Second-order bounds on the electric field gradient at O7 in 4-nitrophenol

4-Nitrophenol, C₆H₅NO₃, has the SMILES Oc1ccc([N+](=O)[O-])cc1, whose order numbers its heavy atoms. It is held planar, with these (y, z) in Å: O1 (−0.12, 3.00), C2 (−0.06, 1.65), C3 (1.16, 0.95), C4 (1.17, −0.44), C5 (−0.05, −1.12), N6 (−0.04, −2.59), O7 (1.05, −3.16), O8 (−1.13, −3.16), C9 (−1.27, −0.44), C10 (−1.27, 0.94), H on O1 (0.77, 3.37). The other hydrogens lie on the outer bisectors, with C–H = 1.09 Å. Ĥ is the Coulomb Hamiltonian of 8 of its 12 valence π electrons (64 electrons in all are frozen) in 8 orbitals: π₃² π₄² π₅² π₆² of Hartree–Fock (RHF) in 6-31G, and the 4 virtual π combinations closest to the STO-3G space. Its rounded integrals define a finite-basis problem, not the continuum one. Energies are in Eh, with totals counted from E(RHF) = −508.797 Eh. The Fock levels are π₃ −0.523 (22% on C5), π₄ −0.444 (50% each on O7 and O8), π₅ −0.384 (29% on C3), π₆ −0.360 (29% on C5), π₇ 0.089 (30% on N6), π₈ 0.192, π₉ 0.217 (28% on C2) and π₁₀ 0.417. Percentages are uncertified weights of orbitals on atoms and, below, of vectors in excitations i → a of the RHF determinant (only the largest are listed).

ψ is the lowest of 1764 ¹A′ states (in Cs), and A is the electric field gradient at O7, Σq(3x² − r²)/r⁵ over all other charges q, about that nucleus (in a.u.). Operators are projected on these states. Enclose ⟨A⟩ in ψ with a width quadratic in the error of the trial states φ: configuration interaction truncated by excitation rank. A sharp floor under the second level may be used. Bounds are rounded outwards. Widths are taken from the printed bounds; other table entries, intermediate steps and diagnostics use unrounded values.

As exceptions, shares of the width and ratios quoted in the text come from the printed numbers. The bound s on the sine of φ's angle to ψ is rounded up.

The one-electron matrix of A has the rounded eigenvalues −3.177, 0.001 (×2), 0.002, 0.003, 0.006, 0.009, 0.015, and the nuclei and frozen electrons add 3.925. Filling the unrounded ones from either end with 4 pairs gives A₋ = −2.43 ≤ A ≤ A₊ = 4. The second ¹A′ level (35% π₆ → π₈), rounded down, is β = 0.141. A verified Cholesky factorization of Ĥ − β plus a rank-one term proves that only ψ lies below it (this step needs the whole matrix, and is not timed below). Let E and a be the means in φ, r = (Ĥ − E)φ, σ = ‖r‖ and f = (A − a)φ. By Temple and Eckart, the sine of φ's angle to ψ is at most s = σ/√(σ² + (β − E)²).

For x ⊥ φ, subtracting [Ĥ, |x⟩⟨φ| − |φ⟩⟨x|] from A leaves ⟨A⟩ unchanged since ψ is an eigenstate (the hypervirial theorem). In φ, the mean becomes a′ = a − 2⟨r, x⟩ and the spread ρ = ‖f − Kx‖, where K is Ĥ − E projected off φ. Splitting ψ along and across φ then puts ⟨A⟩ between a′ ∓ 2sρ + s²(A∓ − a′ ∓ 2σ‖x‖), and solving Kx ≈ f removes the term linear in s.

CISDTQ5 has E = −0.0940 and σ = 0.01979, so s = 0.01979/√(0.01979² + 0.2350²) ≈ 0.0840. It has a = 0.4461, ‖f‖ = 1.722 and ⟨r, f⟩ = 3.85×10⁻⁵. On f, K has mean 0.43506 and root mean square 0.44552, so the best multiple is x = (0.43506/0.44552²) f = 2.19 f, with ρ = 1.722×√(1 − (0.43506/0.44552)²) ≈ 0.371. With x minimizing ρ among m vectors f, Kf, …:
m | ms | ρ | ‖x‖ | a′ | 2sρ | lower | upper
0 | – | 1.72 | 0 | 0.4461 | 0.289 | 0.13 | 0.77
1 | 9 | 0.371 | 3.77 | 0.4460 | 0.0623 | 0.36 | 0.54
2 | 16 | 0.202 | 4.01 | 0.4470 | 0.0340 | 0.39 | 0.51
4 | 25 | 0.0779 | 4.14 | 0.4463 | 0.0131 | 0.411 | 0.486
8 | 35 | 0.00758 | 4.19 | 0.4465 | 0.00127 | 0.423 | 0.474
16 | 52 | 0.000125 | 4.19 | 0.4465 | 2.10×10⁻⁵ | 0.425 | 0.473

At m = 8 the bounds are 0.4465 − 0.00127 − 0.00704×(2.877 + 0.17) and 0.4465 + 0.00127 + 0.00704×(3.553 + 0.17). The two terms in ρ are then 5.0% of the width, against 90% at m = 0. The last x is 61% π₄ → π₇, 12% π₄ → π₉ and 8.7% π₆ → π₇, and its largest contributions to a′ − a are 0.00010 (π₄² π₅² π₆² → π₇² π₈² π₉²), 6.9×10⁻⁵ (π₃ π₄² π₅ π₆² → π₇² π₈ π₉² π₁₀) and 6.4×10⁻⁵ (π₃ π₄² π₅² π₆ → π₇² π₈² π₉ π₁₀).

Diagonalization gives 0.44658, from which these errors are counted. Each row uses the first m within 15% of its best width (before clipping to A's range), and the last column divides its width by 0.115, the distance from RHF's 0.332 to the uncertified true 0.447 (A₋ or A₊ marks a bound no better than that):
φ | dimension | σ | s | error of a | of the last a′ | width at m = 0 | m used | lower | upper | relative width
RHF | 1 | 0.261 | 0.880 | −0.11 | 0.044 | 6.4 | 2 | A₋ | A₊ | 56
CISD | 153 | 0.104 | 0.418 | −0.023 | −0.0015 | 4.2 | 4 | −0.4 | 1.4 | 16
CISDT | 569 | 0.0979 | 0.395 | −0.014 | −0.0020 | 4.0 | 4 | −0.3 | 1.3 | 14
CISDTQ | 1195 | 0.0249 | 0.106 | −0.00096 | −7.3×10⁻⁵ | 0.80 | 8 | 0.410 | 0.490 | 0.70
CISDTQ5 | 1611 | 0.0198 | 0.0840 | −0.00045 | −5.1×10⁻⁵ | 0.64 | 8 | 0.423 | 0.474 | 0.44
CISDTQ56 | 1747 | 0.00217 | 0.00922 | −4.4×10⁻⁶ | −2.5×10⁻⁷ | 0.065 | 16 | 0.44633 | 0.44689 | 0.0049

From CISD to CISDTQ56, s falls 45-fold, the plain width 65-fold and the corrected one 3200-fold. The RHF value, 0.332197, is first excluded by CISDTQ, and CISDTQ56 proves that correlation in this space raises ⟨A⟩ by 0.11413 to 0.11470 a.u. ⟨A⟩ is positive, as CISDTQ is the first to prove. Of the uncertified shift, 0.115, changes of occupation (chiefly π₄ −0.105, π₅ −0.075, π₆ −0.070, π₇ +0.116 and π₈ +0.074) supply 0.041. The other 0.074 is off-diagonal, A_pq times the density matrix, with its largest terms from π₆–π₇ (2×0.305×0.0849 ≈ 0.052), π₃–π₇ (2×0.278×0.0514 ≈ 0.029) and π₇–π₉ (2×0.560×(−0.00776) ≈ −0.0087).